At which order in the interaction does each density-matrix bound fail? Singlet BeS, (6e, 6o)

The bond length is set to 1.75 Å. H is the Coulomb Hamiltonian of 6 electrons in the 6 active orbitals of a ¹A₁ CASSCF/cc-pVDZ solution, with 7 inner orbitals (5 a₁, 1 b₁, 1 b₂) kept full. The orbitals listed are the canonical Hartree–Fock orbitals of this H. This finite model is defined by its integrals in double precision, and its lower bounds say nothing about the continuum.

Orbitals (C2v labels; main atomic weights):
1 (a₁): σ; S 3p 74%, Be 2s 17%
2 (b₁), 3 (b₂): π; S 3p 88%, Be 2p 12%
4 (b₁), 5 (b₂): π*; Be 2p 73%, S 3p 12%, non-valence 15%
6 (a₁): σ*; Be 2s 53%, S 3p 21%, non-valence 22%

The determinant Φ with occupations |222000⟩ lies at −412.1237 hartree. E is H's lowest singlet eigenvalue, in millihartree (mEh) from there, and −E will be called the correlation energy. Now let F be Φ's Fock operator and H(λ) = F + λ(H − F), with integrals again in double precision. E(λ) is its lowest singlet eigenvalue minus ⟨Φ|H(λ)|Φ⟩. How do the lower bounds on E(λ)/λ² depend on λ?

Energy bounds are rounded outwards (lower ones down, upper ones up). The gaps and percentages that follow come from the printed numbers.

⟨H⟩ is linear in the one- and two-electron density matrices (the moments), so its minimum under conditions that every state obeys is a lower bound, here certified in interval arithmetic. The minimizing moments are called the optimum. With annihilators a, occupations n = a†a and their total N, ⟨B†B⟩ ≥ 0 for any linear combination B of monomials aa (D), a†a† (Q) or a†a (G). For aaa (T1) or a†aa (T2), the three-electron terms cancel in ⟨B†B + BB†⟩ ≥ 0. The moments are spin-invariant, and obey the sum rules ⟨X(N − 6)⟩ = ⟨XS_z⟩ = 0 for X = 1 or a†a.

The orbital energies are −410, −333, −333, 260, 260, 280 mEh. As λ → 0, E/λ² tends to the MP2 energy. In it, moving electrons i,j → a,b gives −c(x² + y² − xy)/Δ, with the repulsion integrals x = (i,a|j,b) and y = (i,b|j,a), the rise Δ in orbital energies, and c = 1, 2 or 4 orderings of the indices. The largest terms are:
1,2 → 4,6: (1,4|2,6) = −7 and (1,6|2,4) = −68, so −4×(7² + 68² − 7×68)/1283 = −13.1
1,3 → 5,6: (1,5|3,6) = 7 and (1,6|3,5) = 68, so −4×(7² + 68² − 7×68)/1283 = −13.1
2,3 → 4,5: (2,4|3,5) = −66 and (2,5|3,4) = −9, so −4×(66² + 9² − 66×9)/1186 = −13.0
1,1 → 6,6: (1,6|1,6) = 91, so −91²/1380 = −6.0
2,2 → 4,4: (2,4|2,4) = 84, so −84²/1186 = −5.9
3,3 → 5,5: (3,5|3,5) = 84, so −84²/1186 = −5.9
1,1 → 4,4: (1,4|1,4) = 49, so −49²/1340 = −1.8
From unrounded integrals, all terms add up to −61.41 (uncertified).

Bounds on E/λ², from above by the numerically exact full-CI state Ψ, with each gap as a share of that correlation energy. Pauli caps each spin orbital at one electron, and – was not solved.
λ | weight of Φ | upper | D+Pauli | DQ | DG | DQG | DQG+T1 | DQG+T1+T2
1/32 | 0.99995 | −61.512 | −3508 (5603%) | −297 (383%) | −67.52 (9.8%) | −64.25 (4.5%) | −61.774 (0.43%) | –
1/16 | 0.99981 | −61.616 | −1873 (2940%) | −299 (385%) | −67.68 (9.8%) | −64.39 (4.5%) | −61.882 (0.43%) | –
1/8 | 0.9992 | −61.8431 | −1062 (1617%) | −304 (392%) | −68.03 (10%) | −64.68 (4.6%) | −62.124 (0.45%) | −61.8441 (0.0016%)
1/4 | 0.9968 | −62.3697 | −667 (969%) | −315 (405%) | −68.84 (10%) | −65.37 (4.8%) | −62.714 (0.55%) | −62.3760 (0.010%)
1/2 | 0.9868 | −63.7297 | −496 (678%) | −338 (430%) | −70.95 (11%) | −67.22 (5.5%) | −64.334 (0.95%) | −63.7742 (0.070%)
1 | 0.939 | −67.991 | −468 (588%) | −385 (466%) | −77.61 (14%) | −73.14 (7.6%) | −69.702 (2.5%) | −68.325 (0.49%)
2 | 0.467 | −92.59 | −496 (436%) | −489 (428%) | −118.1 (28%) | −111.68 (21%) | −105.00 (13%) | −98.38 (6.3%)
−1/2 | 0.9879 | −60.7396 | −1120 (1744%) | −263 (333%) | −66.34 (9.2%) | −63.44 (4.4%) | −61.413 (1.1%) | −60.7797 (0.066%)
−1 | 0.946 | −62.243 | −712 (1044%) | −241.9 (289%) | −68.75 (10%) | −66.11 (6.2%) | −64.41 (3.5%) | −62.573 (0.53%)
seconds at λ = 1 | – | – | 0.01 | 0.02 | 0.02 | 0.03 | 0.06 | 0.2

If a gap in E goes as λᵖ, then doubling λ multiplies the gap in E/λ² by 2ᵖ⁻².
conditions | λ | p
D+Pauli | 1/32 to 1/16 | 2 + log₂(1811.384/3446.488) = 1.1
DQ | 1/32 to 1/16 | 2 + log₂(237.384/235.488) = 2.0
DG | 1/32 to 1/16 | 2 + log₂(6.064/6.008) = 2.0
DQG | 1/32 to 1/16 | 2 + log₂(2.774/2.738) = 2.0
DQG+T1 | 1/32 to 1/16 | 2 + log₂(0.266/0.262) = 2.0
DQG+T1+T2 | 1/4 to 1/2 | 2 + log₂(0.0445/0.0063) = 4.8
To judge by these couplings: D+Pauli fails already at first order; DQ, DG, DQG and DQG+T1 get the second-order (MP2) term wrong; DQG+T1+T2 has an error that falls much faster than λ².

An eigenvalue is the least value of a condition's mean square over B with coefficients of norm 1. These are uncertified, like the moments below (– if above −10⁻⁵).
λ | 1/8 | 1/4 | 1/2 | 1 | 2 | −1/2 | −1
G at the DQ optimum | −0.029 | −0.12 | −0.41 | −1.2 | −2.0 | −0.27 | −0.64
T1 at the DQG optimum | −0.00011 | −0.00047 | −0.0022 | −0.0095 | −0.090 | −0.0010 | −0.0029
T2 at the DQG optimum | −0.00016 | −0.00068 | −0.0031 | −0.013 | −0.14 | −0.0015 | −0.0042

At λ = 1/4, the DQ optimum violates G, for example on orbitals 1 [σ] and 2 [π]. Take B₁ = a†₁↑a₂↑ and B₂ = a†₂↓a₁↓.
rounded mean of | Ψ | DQ
B₁†B₁ = (1−n₁↑)n₂↑ = n₂↑ − n₁↑n₂↑ | 0.0010 | 0.0000
B₂†B₂ = n₁↓(1−n₂↓) = n₁↓ − n₁↓n₂↓ | 0.0009 | 0.0000
B₁†B₂ = a†₂↑a₁↑a†₂↓a₁↓ = a†₂↑a†₂↓a₁↓a₁↑ | 0.0003 | 0.0040
In the last column B₁ has a mean square of about zero, which by Cauchy–Schwarz leaves no room for such a cross term. For B = B₁ − B₂, ⟨B†B⟩ = 0.0000 + 0.0000 − 2×0.0040 = −0.0080, against 0.0013 in Ψ.

At λ = 1/4, the DQG optimum violates T1, for example on orbitals 1 [σ], 2 [π], 4 [π*] and 6 [σ*]. Take B₁ = a₆↑a₄↓a₂↑ and B₂ = a₆↓a₆↑a₁↑ (braces are anticommutators).
rounded mean of | Ψ | DQG
{B₁†, B₁} = n₂↑n₄↓n₆↑ + (1−n₂↑)(1−n₄↓)(1−n₆↑) = 1 − n₂↑ − n₄↓ − n₆↑ + n₂↑n₄↓ + n₂↑n₆↑ + n₄↓n₆↑ | 0.00070 | 0.00057
{B₂†, B₂} = n₁↑n₆↑n₆↓ + (1−n₁↑)(1−n₆↑)(1−n₆↓) | 0.00024 | −0.00005
{B₁†, B₂} = −[n₆↑ + (1−n₆↑)]a†₂↑a†₄↓a₆↓a₁↑ = −a†₂↑a†₄↓a₆↓a₁↑ | −0.00019 | −0.00032
The last column's −0.00005 for B₂ is already impossible, and the cross term makes it worse. For B = B₁ + 2B₂, ⟨B†B + BB†⟩ = 0.00057 − 4×0.00005 − 4×0.00032 = −0.00091, against 0.00090 in Ψ.

At λ = 1/4, the DQG optimum violates T2, for example on orbitals 1 [σ], 2 [π] and 4 [π*]. Take B₁ = a†₄↓a₂↑a₁↓ and B₂ = a†₁↑a₄↑a₂↑.
rounded mean of | Ψ | DQG
{B₁†, B₁} = n₁↓n₂↑(1−n₄↓) + (1−n₁↓)(1−n₂↑)n₄↓ = n₄↓ + n₁↓n₂↑ − n₁↓n₄↓ − n₂↑n₄↓ | 0.99753 | 0.99798
{B₂†, B₂} = (1−n₁↑)n₂↑n₄↑ + n₁↑(1−n₂↑)(1−n₄↑) | 0.00014 | 0.00002
{B₁†, B₂} = −[n₂↑ + (1−n₂↑)]a†₁↑a†₁↓a₄↓a₄↑ = −a†₁↑a†₁↓a₄↓a₄↑ | 0.01009 | 0.01471
In the last column the cross term's size exceeds the Cauchy–Schwarz limit √(0.99798×0.00002) = 0.00447. For B = B₁ − 43B₂, ⟨B†B + BB†⟩ = 0.99798 + 1849×0.00002 − 86×0.01471 = −0.23010, against 0.38865 in Ψ.

At λ = 2, the DQ optimum violates G, for example on orbitals 1 [σ] and 6 [σ*]. Take B₁ = a†₆↑a₁↓ and B₂ = a†₁↑a₆↓.
rounded mean of | Ψ | DQ
B₁†B₁ = n₁↓(1−n₆↑) = n₁↓ − n₁↓n₆↑ | 0.771 | −0.076
B₂†B₂ = (1−n₁↑)n₆↓ = n₆↓ − n₁↑n₆↓ | 0.107 | −0.076
B₁†B₂ = a†₁↓a₆↑a†₁↑a₆↓ = −a†₁↑a†₁↓a₆↓a₆↑ | 0.229 | 0.924
The last column's −0.076 for B₁ is already impossible, and the cross term makes it worse. For B = B₁ − B₂, ⟨B†B⟩ = −0.076 − 0.076 − 2×0.924 = −2.000, against 0.420 in Ψ.

At λ = −1, the DG optimum violates Q, for example on orbitals 1 [σ], 2 [π], 4 [π*] and 6 [σ*]. Take B₁ = a†₆↑a†₆↓, B₂ = a†₄↑a†₄↓, B₃ = a†₁↑a†₁↓ and B₄ = a†₂↑a†₂↓.
rounded mean of | Ψ | DG
B₁†B₁ = (1−n₆↑)(1−n₆↓) = 1 − n₆↑ − n₆↓ + n₆↑n₆↓ | 0.9702 | 0.9691
B₂†B₂ = (1−n₄↑)(1−n₄↓) = 1 − n₄↑ − n₄↓ + n₄↑n₄↓ | 0.9689 | 0.9678
B₃†B₃ = (1−n₁↑)(1−n₁↓) = 1 − n₁↑ − n₁↓ + n₁↑n₁↓ | 0.0062 | 0.0079
B₄†B₄ = (1−n₂↑)(1−n₂↓) = 1 − n₂↑ − n₂↓ + n₂↑n₂↓ | 0.0054 | 0.0071
B₁†B₂ = a₆↓a₆↑a†₄↑a†₄↓ = a†₄↑a†₄↓a₆↓a₆↑ | 0.0025 | 0.0066
B₁†B₃ = a₆↓a₆↑a†₁↑a†₁↓ = a†₁↑a†₁↓a₆↓a₆↑ | 0.0657 | 0.0835
B₁†B₄ = a₆↓a₆↑a†₂↑a†₂↓ = a†₂↑a†₂↓a₆↓a₆↑ | 0.0108 | 0.0263
B₂†B₃ = a₄↓a₄↑a†₁↑a†₁↓ = a†₁↑a†₁↓a₄↓a₄↑ | 0.0256 | 0.0475
B₂†B₄ = a₄↓a₄↑a†₂↑a†₂↓ = a†₂↑a†₂↓a₄↓a₄↑ | 0.0684 | 0.0862
B₃†B₄ = a₁↓a₁↑a†₂↑a†₂↓ = a†₂↑a†₂↓a₁↓a₁↑ | 0.0026 | 0.0019
For B = B₁ + B₂ − 6B₃ − 6B₄, the last column gives ⟨B†B⟩ = 0.9691 + 0.9678 + 36×0.0079 + 36×0.0071 + 2×0.0066 − 12×0.0835 − 12×0.0263 − 12×0.0475 − 12×0.0862 + 72×0.0019 = −0.2951, against 0.5029 in Ψ.

The DQ gap is 33 times the DG gap with repulsion (λ = 1), and 28 times it with attraction (λ = −1).